Local energies of the spin-1 Ising chain with a field along x

Each site n ∈ ℤ has a spin Sₙ of length 1 (ħ = 1), and

H = Σₙ [SᶻₙSᶻₙ₊₁ − 1.5 Sˣₙ].

Bound the ground-state energy per site, e, by Barta's inequality with Jastrow functions.

Bounds are rounded outwards (lower ones down, upper ones and ⟨H⟩ up), but a fraction's decimal after ≈ is rounded to the nearest. Gaps come from the printed bounds.

No off-diagonal element in the z basis is positive. The ground state is then nonnegative, so for any ψ > 0, e is an average of the local energy Hψ/ψ per site over configurations, and at least its minimum. For spins of length s and z component m, put ψ = φ Π √binomial(2s, s + m). A step from m to m ± 1 then contributes s ∓ m in place of a square root. In patterns, +, 0 and − are m = 1, 0 and −1.

For φ = 1 the local energy is −0.5 on the repeated pattern +, −1.5 on 0, −2.5 on +−, −7/6 on ++0, −11/6 on ++− and −2 on +0+−, and a search of all patterns finds nothing lower than −2.5.

For φ = Πₙ u^((Sᶻₙ)²), lowering Sᶻₙ multiplies φ by u^(−2Sᶻₙ + 1) (with the values before the move).

pattern | local energy | at u = 7/5
+ | 1 − 1.5u⁻¹ | −0.0714
0 | −1.5u | −2.1000
+0 | −0.75(u⁻¹ + u) | −1.5857
+− | −1 − 1.5u⁻¹ | −2.0714
+000 | −0.375u⁻¹ − 1.125u | −1.8429

Each piece of the local energy depends on at most two consecutive spins, so a configuration is a path through overlapping words, and the lowest is a cycle. The table shows a few, including the lowest from a search of them all, the pattern 0, so e ≥ −2.1. In units of 1/70, the pieces that depend on a word's last spin and on none later add up to −5 on ++, −147 on +0, −145 on +−, −75 on 0+, −147 on 00, −75 on 0−, −145 on −+, −147 on −0, −5 on −−. Each is at least −147.

For φ = Πₙ u^((Sᶻₙ)²) v^(SᶻₙSᶻₙ₊₁), lowering Sᶻₙ multiplies φ by u^(−2Sᶻₙ + 1) v^(−Sᶻₙ₋₁ − Sᶻₙ₊₁).

pattern | local energy | at u = 9/8, v = 5/7
+ | 1 − 1.5u⁻¹v⁻² | −1.6133
0 | −1.5u | −1.6875
+0 | −0.75u⁻¹ − 0.375(uv⁻² + uv²) | −1.7088
+− | −1 − 1.5u⁻¹v² | −1.6803

With words of three spins, the search finds no cycle below the pattern +0, so e ≥ −1.7088.

For φ = Πₙ u^((Sᶻₙ)²) v^(SᶻₙSᶻₙ₊₁) w^(SᶻₙSᶻₙ₊₂), lowering Sᶻₙ multiplies φ by u^(−2Sᶻₙ + 1) v^(−Sᶻₙ₋₁ − Sᶻₙ₊₁) w^(−Sᶻₙ₋₂ − Sᶻₙ₊₂).

pattern | local energy | at u = 10/9, v = 3/4, w = 15/14
+ | 1 − 1.5u⁻¹v⁻²w⁻² | −1.0907
0 | −1.5u | −1.6667
+0 | −0.75u⁻¹w⁻² − 0.375(uv⁻² + uv²) | −1.5631
+− | −1 − 1.5u⁻¹v²w⁻² | −1.6615
+00− | −0.25 − 0.75u⁻¹v − 0.375(uv⁻¹w² + uvw⁻²) | −1.6662
+0+−0− | −1/3 − u⁻¹vw⁻¹ − 0.25(uv⁻²w² + uv²w⁻²) | −1.6663

With words of five spins, the search finds no cycle below the pattern 0, so e ≥ −5/3 ≈ −1.6667.

A matrix-product state of bond dimension 32 gives e ≤ −1.608. Each row below optimizes one factor for every product of z components of its type and of even degree. The factors printed above were simplified, so a row of the same type can do better. A gap is the distance to −1.608 as a fraction of |e| ≈ 1.608.

products | factors | e ≥ | gap | some lowest patterns | ⟨H⟩ in ψ | time
one site | 1 | −2.082 | 29% | 0, +− | −1.423 | 0.01 s
pairs, distance ≤ 1 | 2 | −1.695 | 5.4% | 0, +0, +− | −1.597 | 0.01 s
pairs, distance ≤ 2 | 3 | −1.666 | 3.6% | 0, +−, +−00 | −1.6020 | 0.01 s
pairs, distance ≤ 3 | 4 | −1.654 | 2.9% | +0+−, +−00, +00−+−00+− | −1.6065 | 0.02 s
pairs, distance ≤ 4 | 5 | −1.640 | 2.0% | +0−, +0+−, +−0− | not computed | 0.1 s
degree ≤ 4, distance ≤ 2 | 8 | −1.641 | 2.1% | 0, +−, +0−0 | −1.6061 | 0.03 s
degree ≤ 4, distance ≤ 3 | 17 | −1.627 | 1.2% | 0, +0, +− | −1.60716 | 0.1 s

So local energies and that state give −1.627 ≤ e ≤ −1.608. The lower bound comes from the optimized factors of the row “degree ≤ 4, distance ≤ 3”, by a separate certificate that is not printed. For comparison, locally translation-invariant density matrices on four spins give e ≥ −1.624 (0.1 s), a gap of 0.016, which is 1.2 times narrower than the 0.019 of local energies. Altogether, with those density matrices, −1.624 ≤ e ≤ −1.608.